H₅⁴⁺ as a twisted bow tie: a lower bound from the local energy of a combination of Slater functions

An electron moves around these fixed nuclei, with positions (x, y, z) in bohr:
  1: charge 1 at (0, 0, 0)
  2: charge 1 at (0.96, 0, 2.09)
  3: charge 1 at (−0.96, 0, 2.09)
  4: charge 1 at (0, 0.96, −2.09)
  5: charge 1 at (0, −0.96, −2.09)
E is the ground-state energy. In atomic units, without the constant repulsion between the nuclei, H = −∇²/2 + V, where V is the sum over the nuclei of −(charge)/(distance from the nucleus). Write Δ for ∇².
A variational calculation with many Gaussians gives E ≈ −2.2973 (computed). The task is to prove a lower bound without a basis set.

Terms that are alike share a coefficient, and are written as sums:
  Σ is over all the nuclei
  Σ_A is over nucleus 1
  Σ_B is over nuclei 2, 3, 4 and 5
  Σ_K is over the pairs (2, 3) and (4, 5), 1.9 apart
  Σ_L is over the pairs (1, 2), (1, 3), (1, 4) and (1, 5), 2.3 apart
  Σ_T is over the triples (1, 2, 3) and (1, 4, 5)
Inside a sum, a, b and d are the electron's distances from the first, second and third nucleus. So |∇a| = 1 and Δa = 2/a, and c = ∇a·∇b is the cosine of the angle between the directions to the two nuclei. Also r² = x² + y² + z².

For a positive function P, which may have cusps but no kink across a surface, the local energy of φ = P is
  W = Hφ/φ = V − ΔP/(2P).
For any state ψ, integration by parts gives ⟨ψ|H − W|ψ⟩ = ∫|∇ψ − ψ∇φ/φ|²/2 ≥ 0, so E ≥ inf W (Barta's inequality). If P is a linear combination of fixed functions, W ≥ a given bound is one linear constraint on the coefficients for each point, so the best bound comes from linear programs, and needs no integrals. Only a few constraints are active. Adding a multiple of f to P changes W at the rate ((V − W)f − Δf/2)/P. The sum of these rates, weighted by the active constraints' Lagrange multipliers, is the rate at which the best bound starts to change, so it gives the coefficient's sign. The exception is an f that outgrows P far away, as a negative coefficient would then make P negative. Limits are for ε → 0⁺. Where W diverges, the constraint is that its leading coefficient is not negative, and the rates are those of that coefficient. The rates use the printed coefficients. Multipliers and optimized values are only computed. The multipliers add up to 1, apart from those where W diverges, and negligible ones are left out. “Proved” means that P > 0 and W ≥ the bound were verified for all configurations by interval arithmetic on boxes, with 1/r as a coordinate far away, and with each pole bounded through its coefficient. Proved bounds are rounded down, and the gaps and their percentages come from the bounds and E as printed.

Far away, W tends to −k²/2 if P falls off as exp(−kr), so the bound can only approach E if k ≤ √(−2E) ≈ 2.14. Start with equal orbitals on all the nuclei, P = Σ(exp(−1.8a)). At a nucleus, W has a pole with coefficient 1.8/P minus the charge. For one nucleus of each kind:
  nucleus 1: P ≈ 1.064, coefficient 0.692
  nucleus 2: P ≈ 1.048, coefficient 0.718
No pole is negative, and E ≥ −3.16 is proved, which leaves a gap of 0.86 to the computed E. W is lowest at (0, 0, −1.2), 1.2 from nucleus 1, which is constraint (1).

Each new term comes from a scan of simple ones, with exponents and constants sized from the variational calculation. Every candidate in turn is added, with all the coefficients roughly optimized, and is set aside if that fails or makes them very large. One of the rest is picked by how close its bound comes to the computed E, with a penalty for a long formula. The other candidates shown are sampled afterwards, favouring those that gain, but leaving out any that beat it or nearly tie. Pairs of the candidates shown are tried too, though some may be skipped. A pair is kept only if it looks clearly better than those tried that include the term picked and have no tiny coefficient. The search also tries dropping a term that it added earlier. These tries are reported only when they are adopted.

Round 1. About 70 candidates are tried for a term βf, including these:
  f = Σ_L(exp(−0.36a − 1.44b)), Δf = Σ_L((−0.72/a − 2.88/b + 0.1296(17 + 8c)) exp(−0.36a − 1.44b)).
  f = Σ_L(b² exp(−1.8a)), Δf = Σ_L((6 − 3.6b²/a + 3.24b² − 7.2bc) exp(−1.8a)). It outgrows P far away, so β ≥ 0.
  f = Σ_L((a + b) exp(−0.9a − 0.9b)), Δf = Σ_L((2/a − 1.8(a + b)/a + 2/b − 1.8(a + b)/b − 3.6(1 + c) + 1.62(1 + c)(a + b)) exp(−0.9a − 0.9b)). It outgrows P far away, so β ≥ 0.
  f = Σ_K((a − b)² exp(−0.9a − 0.9b)), Δf = Σ_K((4(a − b)/a − 1.8(a − b)²/a − 4(a − b)/b − 1.8(a − b)²/b + 4(1 − c) + 1.62(1 + c)(a − b)²) exp(−0.9a − 0.9b)).
With all the coefficients optimized again:
  f | rate at (1) | best β | bound
  Σ_L(exp(−0.36a − 1.44b)) | 0.53 | 1.9 | −2.79
  Σ_L(b² exp(−1.8a)) | 2.9 | 0.094 | −3.09
  Σ_L((a + b) exp(−0.9a − 0.9b)) | 1.7 | 1.2 | −2.65
  Σ_K((a − b)² exp(−0.9a − 0.9b)) | −0.66 | −0.73 | −2.91
Keep Σ_L((a + b) exp(−0.9a − 0.9b)), so that P = Σ(exp(−1.8a)) + β Σ_L((a + b) exp(−0.9a − 0.9b)).
With β = 1.18, E ≥ −2.66 is proved, which leaves a gap of 0.36.
At the optimum, the active constraints are:
  (1) (0, 0, −1.9), 0.98 from nuclei 4 and 5: multiplier 1
  (2) (ε, 0, 0), on nucleus 1: the coefficient of 1/ε in W, multiplier 0.36

Round 2. About 70 candidates are tried for a term γf, including these:
  f = z² exp(−1.8√(2 + r²))/(2 + r²), Δf = (2/(2 + r²) − 12.6z²/((2 + r²)√(2 + r²)) − 14z²/(2 + r²)² + 3.24r²z²/(2 + r²)² + 9r²z²/((2 + r²)²√(2 + r²)) + 8r²z²/(2 + r²)³) exp(−1.8√(2 + r²)).
  f = Σ_A(exp(−1.8a)/(1 + a)), Δf = Σ_A((−3.6/(a(1 + a)) + 3.24/(1 + a) − 2/(a(1 + a)²) + 3.6/(1 + a)² + 2/(1 + a)³) exp(−1.8a)).
  f = Σ_L((b − a) exp(−1.8b)), Δf = Σ_L((−2/a + 2/b − 7.2 + 3.6a/b − 3.24a + 3.24b + 3.6c) exp(−1.8b)).
  f = z² exp(−1.8√(5 + r²))/(5 + r²), Δf = (2/(5 + r²) − 12.6z²/((5 + r²)√(5 + r²)) − 14z²/(5 + r²)² + 3.24r²z²/(5 + r²)² + 9r²z²/((5 + r²)²√(5 + r²)) + 8r²z²/(5 + r²)³) exp(−1.8√(5 + r²)).
  f = Σ_L(exp(−1.8a)/(1 + b)), Δf = Σ_L((−3.6/(a(1 + b)) + 3.24/(1 + b) − 2/(b(1 + b)²) + 3.6c/(1 + b)² + 2/(1 + b)³) exp(−1.8a)).
With all the coefficients optimized again:
  f | rates at (1), (2) | weighted sum | best γ | bound
  z² exp(−1.8√(2 + r²))/(2 + r²) | 0.0048, 0 | 0.0048 | 8.8 | −2.64
  Σ_A(exp(−1.8a)/(1 + a)) | −0.019, 0.74 | 0.25 | 0.14 | −2.64
  Σ_L((b − a) exp(−1.8b)) | 0.66, −0.034 | 0.65 | 0.18 | −2.54
  z² exp(−1.8√(5 + r²))/(5 + r²) | 0.0017, 0 | 0.0017 | 67 | −2.59
  Σ_L(exp(−1.8a)/(1 + b)) | −0.041, 0.40 | 0.10 | 0.16 | −2.64
Keep Σ_L((b − a) exp(−1.8b)), so that P = Σ(exp(−1.8a)) + β Σ_L((a + b) exp(−0.9a − 0.9b)) + γ Σ_L((b − a) exp(−1.8b)).
With γ = 0.18 and β = 0.8, E ≥ −2.55 is proved, which leaves a gap of 0.25.
At the optimum, the active constraints are:
  (1) (0, 0, −0.66), 0.66 from nucleus 1: multiplier 1
  (2) (ε, 0.96, −2.09), on nucleus 4: the coefficient of 1/ε in W, multiplier 0.066

Round 3. So far k = 1.8. Try other values in P = Σ(exp(−ka)) + β Σ_L((a + b) exp(−0.5ka − 0.5kb)) + γ Σ_L((b − a) exp(−kb)), optimizing the coefficients for each:
  k = 1.5: −2.638
  k = 1.7: −2.578
  k = 1.8: −2.541
  k = 2: −2.529
  k = 2.1: −2.547
Keep k = 2, so that P = Σ(exp(−2a)) + β Σ_L((a + b) exp(−a − b)) + γ Σ_L((b − a) exp(−2b)).
With γ = 0.2 and β = 1.7, E ≥ −2.54 is proved, which leaves a gap of 0.24.

Round 4. About 70 candidates are tried for a term δf, including these:
  f = Σ_B(a³ exp(−2a)), Δf = Σ_B((12a − 16a² + 4a³) exp(−2a)). It outgrows P far away, so δ ≥ 0.
  f = Σ_L(exp(−3a − 3b)), Δf = Σ_L((−6/a − 6/b + 18 + 18c) exp(−3a − 3b)).
  f = Σ_L(exp(−1.5a − 1.5b)), Δf = Σ_L((−3/a − 3/b + 4.5 + 4.5c) exp(−1.5a − 1.5b)).
  f = Σ_K(exp(−2a − b) + exp(−a − 2b)), Δf = Σ_K((−4/a − 2/b + 5 + 4c) exp(−2a − b) + (−2/a − 4/b + 5 + 4c) exp(−a − 2b)).
  f = Σ_K(b exp(−2a) + a exp(−2b)), Δf = Σ_K((2/b − 4b/a + 4b − 4c) exp(−2a) + (2/a − 4a/b + 4a − 4c) exp(−2b)).
  f = Σ_L(exp(−1.6a − 0.4b)), Δf = Σ_L((−3.2/a − 0.8/b + 0.16(17 + 8c)) exp(−1.6a − 0.4b)).
With all the coefficients optimized again:
  f | best δ | bound
  Σ_B(a³ exp(−2a)) | no gain (meaning under about 1% of what is left to gain)
  Σ_L(exp(−3a − 3b)) | −14 | −2.519
  Σ_L(exp(−1.5a − 1.5b)) | −0.87 | −2.512
  Σ_K(exp(−2a − b) + exp(−a − 2b)) | 0.25 | −2.460
  Σ_K(b exp(−2a) + a exp(−2b)) | −0.19 | −2.441
  Σ_L(exp(−1.6a − 0.4b)) | −0.18 | −2.514
Keep Σ_K(b exp(−2a) + a exp(−2b)), so that P = Σ(exp(−2a)) + β Σ_L((a + b) exp(−a − b)) + γ Σ_L((b − a) exp(−2b)) + δ Σ_K(b exp(−2a) + a exp(−2b)).
With δ = −0.19, γ = 0.046 and β = 1.7, E ≥ −2.441 is proved, which leaves a gap of 0.14.
At the optimum, the active constraints are:
  (1) (0, 0, −0.6), 0.60 from nucleus 1: multiplier 0.89
  (2) (0, 1.5, −2.5), 0.68 from nucleus 4: multiplier 0.06
  (3) (0.6, 0, 1.5), 0.69 from nucleus 2: multiplier 0.05

Round 5. About 70 candidates are tried for a term ηf, including these:
  f = z² exp(−2√(2 + r²))/(2 + r²), Δf = (2/(2 + r²) − 14z²/((2 + r²)√(2 + r²)) − 14z²/(2 + r²)² + 4r²z²/(2 + r²)² + 10r²z²/((2 + r²)²√(2 + r²)) + 8r²z²/(2 + r²)³) exp(−2√(2 + r²)).
  f = Σ_L((a − b) exp(−2a)), Δf = Σ_L((2/a − 2/b − 8 + 4b/a + 4a − 4b + 4c) exp(−2a)).
  f = Σ_L(exp(−a − 2b)), Δf = Σ_L((−2/a − 4/b + 5 + 4c) exp(−a − 2b)).
  f = Σ_L((b² − a²) exp(−6b)), Δf = Σ_L((12a²/b − 36b − 36a² + 24ac + 36b²) exp(−6b)).
  f = Σ_B(exp(−3a)), Δf = Σ_B((9 − 6/a) exp(−3a)).
With all the coefficients optimized again:
  f | rates at (1), (2), (3) | weighted sum | best η | bound
  z² exp(−2√(2 + r²))/(2 + r²) | 0.013, −0.0019, 0.0046 | 0.012 | 4.8 | −2.415
  Σ_L((a − b) exp(−2a)) | 0.17, 0.034, 0.49 | 0.18 | 0.042 | −2.436
  Σ_L(exp(−a − 2b)) | 0.012, −0.055, 0.11 | 0.013 | 0.81 | −2.434
  Σ_L((b² − a²) exp(−6b)) | −0.00054, 2.6, 0.85 | 0.20 | no gain
  Σ_B(exp(−3a)) | −0.027, −0.11, −0.15 | −0.038 | no gain
Keep z² exp(−2√(2 + r²))/(2 + r²), so that P = Σ(exp(−2a)) + β Σ_L((a + b) exp(−a − b)) + γ Σ_L((b − a) exp(−2b)) + δ Σ_K(b exp(−2a) + a exp(−2b)) + ηz² exp(−2√(2 + r²))/(2 + r²).
With η = 4, δ = −0.16, γ = 0.064 and β = 1.6, E ≥ −2.416 is proved, which leaves a gap of 0.12.

Round 6. About 70 candidates are tried for a term ζf, including these:
  f = Σ_K((a − b) exp(−2a) + (b − a) exp(−2b)), Δf = Σ_K((2/a − 2/b − 8 + 4b/a + 4a − 4b + 4c) exp(−2a) + (−2/a + 2/b − 8 + 4a/b − 4a + 4b + 4c) exp(−2b)).
  f = Σ_B(exp(−3a)).
  f = Σ_B(a exp(−2a)), Δf = Σ_B((2/a − 8 + 4a) exp(−2a)).
  f = Σ_L(b exp(−2a)), Δf = Σ_L((2/b − 4b/a + 4b − 4c) exp(−2a)).
  f = Σ_B(exp(−6a)), Δf = Σ_B((36 − 12/a) exp(−6a)).
With all the coefficients optimized again:
  f | best ζ | bound
  Σ_K((a − b) exp(−2a) + (b − a) exp(−2b)) | 0.061 | −2.401
  Σ_B(exp(−3a)) | −0.10 | −2.396
  Σ_B(a exp(−2a)) | 0.061 | −2.401
  Σ_L(b exp(−2a)) | no gain
  Σ_B(exp(−6a)) | −0.033 | −2.411
Keep Σ_B(exp(−3a)), so that P = Σ(exp(−2a)) + β Σ_L((a + b) exp(−a − b)) + γ Σ_L((b − a) exp(−2b)) + δ Σ_K(b exp(−2a) + a exp(−2b)) + ηz² exp(−2√(2 + r²))/(2 + r²) + ζ Σ_B(exp(−3a)).
With ζ = −0.1, η = 3.4, δ = −0.16, γ = 0.064 and β = 1.3, E ≥ −2.399 is proved, which leaves a gap of 0.10.
At the optimum, the active constraints are:
  (1) (0, 0, −1.67), 1.0 from nuclei 4 and 5: multiplier 0.46
  (2) (0, 0.7, −0.1), 0.71 from nucleus 1: multiplier 0.25
  (3) (0, 0.46, −1.47), 0.80 from nucleus 4: multiplier 0.17
  (4) (1.26, 0, 2.13), 0.30 from nucleus 2: multiplier 0.07
  (5) (0, 1.6, −2.8), 0.96 from nucleus 4: multiplier 0.05

Round 7. About 60 candidates are tried for a term κf, including these:
  f = Σ_L(exp(−a − b)), Δf = Σ_L((−2/a − 2/b + 2 + 2c) exp(−a − b)).
  f = Σ_K((a − b)² exp(−a − b)), Δf = Σ_K((4(a − b)/a − 2(a − b)²/a − 4(a − b)/b − 2(a − b)²/b + 4(1 − c) + 2(1 + c)(a − b)²) exp(−a − b)).
  f = Σ_A(exp(−2a)/(1 + a)), Δf = Σ_A((−4/(a(1 + a)) + 4/(1 + a) − 2/(a(1 + a)²) + 4/(1 + a)² + 2/(1 + a)³) exp(−2a)).
  f = Σ_K(exp(−2b)/(1 + a) + exp(−2a)/(1 + b)), Δf = Σ_K((−4/(a(1 + b)) + 4/(1 + b) − 2/(b(1 + b)²) + 4c/(1 + b)² + 2/(1 + b)³) exp(−2a) + (−4/(b(1 + a)) + 4/(1 + a) − 2/(a(1 + a)²) + 4c/(1 + a)² + 2/(1 + a)³) exp(−2b)).
  f = Σ_T(abd exp(−0.67a − 0.67b − 0.67d)).
With all the coefficients optimized again:
  f | rates at (1), (2), (3), (4), (5) | weighted sum | best κ | bound
  Σ_L(exp(−a − b)) | 0.039, −0.0082, 0.10, −0.073, −0.044 | 0.026 | 0.22 | −2.392
  Σ_K((a − b)² exp(−a − b)) | −0.54, −0.014, −0.16, 1.3, 0.24 | −0.18 | −0.049 | −2.394
  Σ_A(exp(−2a)/(1 + a)) | −0.036, −0.080, −0.047, −0.014, −0.0033 | −0.046 | −0.23 | −2.388
  Σ_K(exp(−2b)/(1 + a) + exp(−2a)/(1 + b)) | 0.026, −0.024, −0.011, 0.51, −0.036 | 0.038 | 0.038 | −2.395
  Σ_T(abd exp(−0.67a − 0.67b − 0.67d)) | −0.045, −0.13, −0.10, −0.90, 0.35 | −0.12 | no gain
Some of their pairs, including the one that looked best, as κf + νg:
  f | g | best κ, ν | bound
  Σ_K((a − b)² exp(−a − b)) | Σ_A(exp(−2a)/(1 + a)) | −0.20, −0.28 | −2.378
  Σ_A(exp(−2a)/(1 + a)) | Σ_T(abd exp(−0.67a − 0.67b − 0.67d)) | −0.25, 0.0092 | −2.387
  Σ_L(exp(−a − b)) | Σ_A(exp(−2a)/(1 + a)) | 0.053, −0.20 | −2.388
  Σ_L(exp(−a − b)) | Σ_K((a − b)² exp(−a − b)) | 1.8, −0.35 | −2.352
Keep Σ_L(exp(−a − b)) and Σ_K((a − b)² exp(−a − b)), so that P = Σ(exp(−2a)) + β Σ_L((a + b) exp(−a − b)) + γ Σ_L((b − a) exp(−2b)) + δ Σ_K(b exp(−2a) + a exp(−2b)) + ηz² exp(−2√(2 + r²))/(2 + r²) + ζ Σ_B(exp(−3a)) + κ Σ_L(exp(−a − b)) + ν Σ_K((a − b)² exp(−a − b)).
With ν = −0.35, κ = 1.8, ζ = −0.24, η = −2.5, δ = −0.09, γ = −0.04 and β = 1.25, E ≥ −2.354 is proved, which leaves a gap of 0.057.
At the optimum, the active constraints are:
  (1) (0, 0.6, −3.5), 1.5 from nucleus 4: multiplier 0.41
  (2) (0, 0.74, 0.44), 0.86 from nucleus 1: multiplier 0.35
  (3) (0.65, 0, 1.77), 0.45 from nucleus 2: multiplier 0.17
  (4) (0, 0, 0.9), 0.90 from nucleus 1: multiplier 0.07
  (5) (0.96 + ε, 0, 2.09), on nucleus 2: the coefficient of 1/ε in W, multiplier 0.036

Round 8. The term Σ_L((b − a) exp(−2b)) now adds little, as the others alone can reach −2.354.
Drop it, so that P = Σ(exp(−2a)) + β Σ_L((a + b) exp(−a − b)) + δ Σ_K(b exp(−2a) + a exp(−2b)) + ηz² exp(−2√(2 + r²))/(2 + r²) + ζ Σ_B(exp(−3a)) + κ Σ_L(exp(−a − b)) + ν Σ_K((a − b)² exp(−a − b)).
With ν = −0.3, κ = 1.4, ζ = −0.19, η = −1.2, δ = −0.087 and β = 1.3, E ≥ −2.356 is proved, which leaves a gap of 0.059.
At the optimum, the active constraints are:
  (1) (0.67, 0, 3.25), 1.2 from nucleus 2: multiplier 0.37
  (2) (0, 0.77, 0.25), 0.81 from nucleus 1: multiplier 0.33
  (3) (0, 0, −0.8), 0.80 from nucleus 1: multiplier 0.19
  (4) (0, 0.62, −1.8), 0.45 from nucleus 4: multiplier 0.11
  (5) (ε, 0.96, −2.09), on nucleus 4: the coefficient of 1/ε in W, multiplier 0.049

Round 9. About 60 candidates are tried for a term γf, including these:
  f = Σ_A(exp(−3a)), Δf = Σ_A((9 − 6/a) exp(−3a)).
  f = Σ_B(exp(−6a)).
  f = Σ_L(a² exp(−2b)), Δf = Σ_L((6 − 4a²/b + 4a² − 8ac) exp(−2b)). It outgrows P far away, so γ ≥ 0.
  f = Σ_K((a + b) exp(−a − b)), Δf = Σ_K((2/a + 2/b − 8 − 2a/b − 2b/a + 2a + 2b − 4c + 2ac + 2bc) exp(−a − b)).
With all the coefficients optimized again:
  f | rates at (1), (2), (3), (4), (5) | weighted sum | best γ | bound
  Σ_A(exp(−3a)) | −0.00076, −0.11, −0.10, −0.015, −0.00094 | −0.057 | −0.27 | −2.339
  Σ_B(exp(−6a)) | −0.048, −0.000059, −0.0014, −0.44, 4.6 | 0.16 | 0.010 | −2.353
  Σ_L(a² exp(−2b)) | 4.1, −0.11, −0.39, −3.1, 4.8 | 1.3 | 0.012 | −2.344
  Σ_K((a + b) exp(−a − b)) | 0.49, −0.060, −0.056, −0.026, −0.14 | 0.14 | 0.13 | −2.346
Keep Σ_A(exp(−3a)), so that P = Σ(exp(−2a)) + β Σ_L((a + b) exp(−a − b)) + δ Σ_K(b exp(−2a) + a exp(−2b)) + ηz² exp(−2√(2 + r²))/(2 + r²) + ζ Σ_B(exp(−3a)) + κ Σ_L(exp(−a − b)) + ν Σ_K((a − b)² exp(−a − b)) + γ Σ_A(exp(−3a)).
With γ = −0.27, ν = −0.4, κ = 1.3, ζ = −0.22, η = −1.2, δ = −0.053 and β = 1.029, E ≥ −2.341 is proved, which leaves a gap of 0.044.

In all, P = Σ(exp(−2a)) + 1.029 Σ_L((a + b) exp(−a − b)) − 0.053 Σ_K(b exp(−2a) + a exp(−2b)) − 1.2z² exp(−2√(2 + r²))/(2 + r²) − 0.22 Σ_B(exp(−3a)) + 1.3 Σ_L(exp(−a − b)) − 0.4 Σ_K((a − b)² exp(−a − b)) − 0.27 Σ_A(exp(−3a))
gives E ≥ −2.341. The gap is 1.9% of the binding energy, −E.